Weighted clusters for the spin-1/2 Heisenberg model on the triangle-decorated triakis triangular lattice, J = (1, 1, 1, 1, 1)

Spins 1/2 sit on the infinite triakis triangular lattice with an extra site joined to both ends of every bond. Its 2D cell has twelve sites (A, B1, B2, C1 to C3, D1 to D6), and A(1,0) is A shifted by (1,0) cells. Each cell's 27 bonds form five symmetry classes:
class 1, J₁ = 1: A–A(1,0), A–A(0,1), A–A(1,−1) (original bonds, making a connected net)
class 2, J₂ = 1: A–C1, A–C1(1,0), A–C2, A–C2(0,−1), A–C3, A–C3(1,−1) (making a connected net)
class 3, J₃ = 1: A–B1, A–B1(−1,0), A–B1(0,−1), A–B2, A–B2(1,0), A–B2(0,1) (original bonds, making a connected net)
class 4, J₄ = 1: A–D1, A–D2, A–D3(−1,0), A–D4, A–D5(1,0), A–D6 (making six-arm stars)
class 5, J₅ = 1: B1–D2, B1–D3, B1–D4(0,1), B2–D1, B2–D5, B2–D6(0,−1) (making three-arm stars)
H = Σ J Sᵢ·Sⱼ counts each bond once, with ħ = 1. Bound the ground-state energy per site, e.

Bounds are rounded outwards (lower ones down, upper ones up). Gaps and percentages come from the printed numbers.

Let c₁, c₂, c₃, c₄, c₅ be the means of ⟨S·S⟩ over each class. Then e = 0.25 c₁ + 0.5 c₂ + 0.5 c₃ + 0.5 c₄ + 0.5 c₅. Adding angular momenta shows c₁ + 2c₂ ≥ −3/4 on a triangle (A, C1, A(−1,0)) and c₃ + c₄ + c₅ ≥ −3/4 on a triangle (A, B1, D2). Multiplying by 0.25 and 0.5 and summing gives e ≥ −0.5625.

Any state bounds e from above. These repeat a unit along the given cell vectors, perhaps with commuting or disjoint gates on top, so that interval arithmetic can evaluate them on the infinite lattice.
optimized unit | repeated by | e ≤
24 unentangled spins | (1,0) (1,−2) | −0.2708
24 spins with 54 commuting gates exp(−iθSᶻSᶻ), one a bond, in local axes | (1,0) (1,−2) | −0.3712
one 16-site, one 4-site and four 1-site clusters | (1,0) (1,−2) | −0.3411
one 12-site cluster joined by two 4-site gates | (1,0) (0,1) | −0.3819

For Anderson's cluster bound, spread one cell's total couplings, 3 for c₁, 6 for c₂, 6 for c₃, 6 for c₄ and 6 for c₅, over the matching terms in a cluster, to make an operator W. Averaged over its symmetry copies, ⟨W⟩ = 12e in the ground state, so e ≥ λ/12 for its lowest eigenvalue λ. The weights can be tuned, and other terms added with weights that cancel over equivalent places, since neither changes that average. These are five of 37 clusters tried with tuned weights, each the best trade-off of bound and simplicity in its size range, except IV, picked as a weaker contrast:
I, B1 with its six neighbours and one further site: B1, D2, A, A(1,0), A(0,1), D3, D4(0,1), C3(1,0)
II, B1 with its six neighbours and three further sites: B1, A, A(1,0), A(0,1), D2, D3, D4(0,1), C2, C1(1,0), C3(1,0)
III, B1 with its six neighbours and six further sites: B1, A, A(1,0), A(0,1), D2, D3, D4(0,1), C2, C1(1,0), C3(1,0), D1, D6(0,1), D5(2,0)
IV, C1 with its two neighbours and ten further sites: C1, A, A(−1,0), B2, B1(−1,0), A(0,−1), A(−1,1), D6(0,−1), D4(−1,1), D1, D5, D2(−1,0), D3(−1,0)
V, B1 with its six neighbours and seven further sites: B1, D2, A, A(1,0), A(0,1), D3, D4(0,1), B2(1,1), A(1,1), C3(1,0), C2, C1(1,0), B2(1,0), B2(0,1)

The table has certified lower bounds on e, with the number of free weights in brackets. The gap is from a row's best bound to the best trial state's energy, relative to that energy's magnitude, 0.3819.
cluster | sites | bonds by class | equal weights | tuned weights | added pair terms | added four-site terms | gap | seconds
I | 8 | 3+2+3+3+3 | −0.6059 | −0.5444 (4) | −0.5396 (7) | −0.5312 (42) | 39% | 0.3
II | 10 | 3+6+3+3+3 | −0.5048 | none free | none free | none free | 32% | <0.1
III | 13 | 3+6+3+6+3 | −0.5301 | −0.4838 (1) | none free | none free | 27% | 1
IV | 13 | 5+2+6+6+6 | −0.5969 | −0.5050 (4) | −0.5039 (7) | not run | 32% | 1
V | 14 | 5+6+10+3+3 | −0.6298 | −0.5048 (11) | −0.5036 (32) | not run | 32% | 5
On III, tuned weights close 31% of the gap from −0.5301, added pair terms none and added four-site terms none. The 13 sites of III beat the 14 of V by 0.0198.

Number the sites of III from 1 to 13. Each row's terms share its weight evenly.
for | terms | equal weight | mean in a ground state of that W | tuned weight
c₁ | 2–3, 2–4, 3–4 | 3 | 0.027 | 3
c₂ | 2–8, 2–9, 3–9, 3–10, 4–8, 4–10 | 6 | −0.295 | 6
c₃ | 1–2, 1–3, 1–4 | 6 | −0.197 | 6
c₄ | 2–5, 3–6, 4–7 | 3 | 0.084 | 4.8
c₄ | 2–11, 3–13, 4–12 | 3 | −0.518 | 1.2
c₅ | 1–5, 1–6, 1–7 | 6 | −0.365 | 6
Equal weights let c₄ be −0.518 on 2–11 but 0.084 on the equivalent 2–5. Tuning gives these two terms the weights 0.40 and 1.6, and both means become −0.306 in a mixture of the tuned W's lowest states. For total Sᶻ = 1/2, 3/2, 5/2, 7/2, 9/2, W's lowest levels are −5.8057, −5.8057, −5.8057, −5.0392, −3.2136, and no other sector goes below the least of them. With these rounded weights, interval Cholesky factorization proves W ≥ −5.8058, so e ≥ −0.4839. The table's −0.4838 comes from a separate certificate, with the weights tuned to seven decimals.

The best lower bound is the table's entry for III with tuned weights, whose certificate isn't printed. So −0.4838 ≤ e ≤ −0.3819, which is 0.1111 to 0.2130 below the unentangled state's −0.2708.
uncertified mean | optimum of cluster III | best trial state | difference × coefficient in e
c₁ | 0.0530 | 0.1222 | 0.0173
c₂ | −0.3360 | −0.2655 | 0.0353
c₃ | −0.0030 | 0.0247 | 0.0139
c₄ | −0.3061 | −0.1975 | 0.0543
c₅ | −0.3491 | −0.3867 | −0.0188
The last column adds up to 0.1020, which differs from cluster III's gap of 0.1019 owing to rounding.

Retuning cluster III, without added terms, at other values of J₃ gives these bounds, beside some of its uncertified means:
J₃ | e ≥ | c₃
0.25 | −0.5106 | 0.12
0.5 | −0.4970 | 0.09
0.75 | −0.4875 | 0.06
1.25 | −0.4934 | −0.23
1.5 | −0.5255 | −0.28
2 | −0.6054 | −0.35
Used as a trial state at another J₃, the original ground state has energy e + (0.5 c₃)(J₃ − 1), which can't be below that row's bound. Since e ≤ −0.3819, J₃ = 2 gives c₃ ≥ (−0.6054 + 0.3819)/0.5 ≥ −0.447.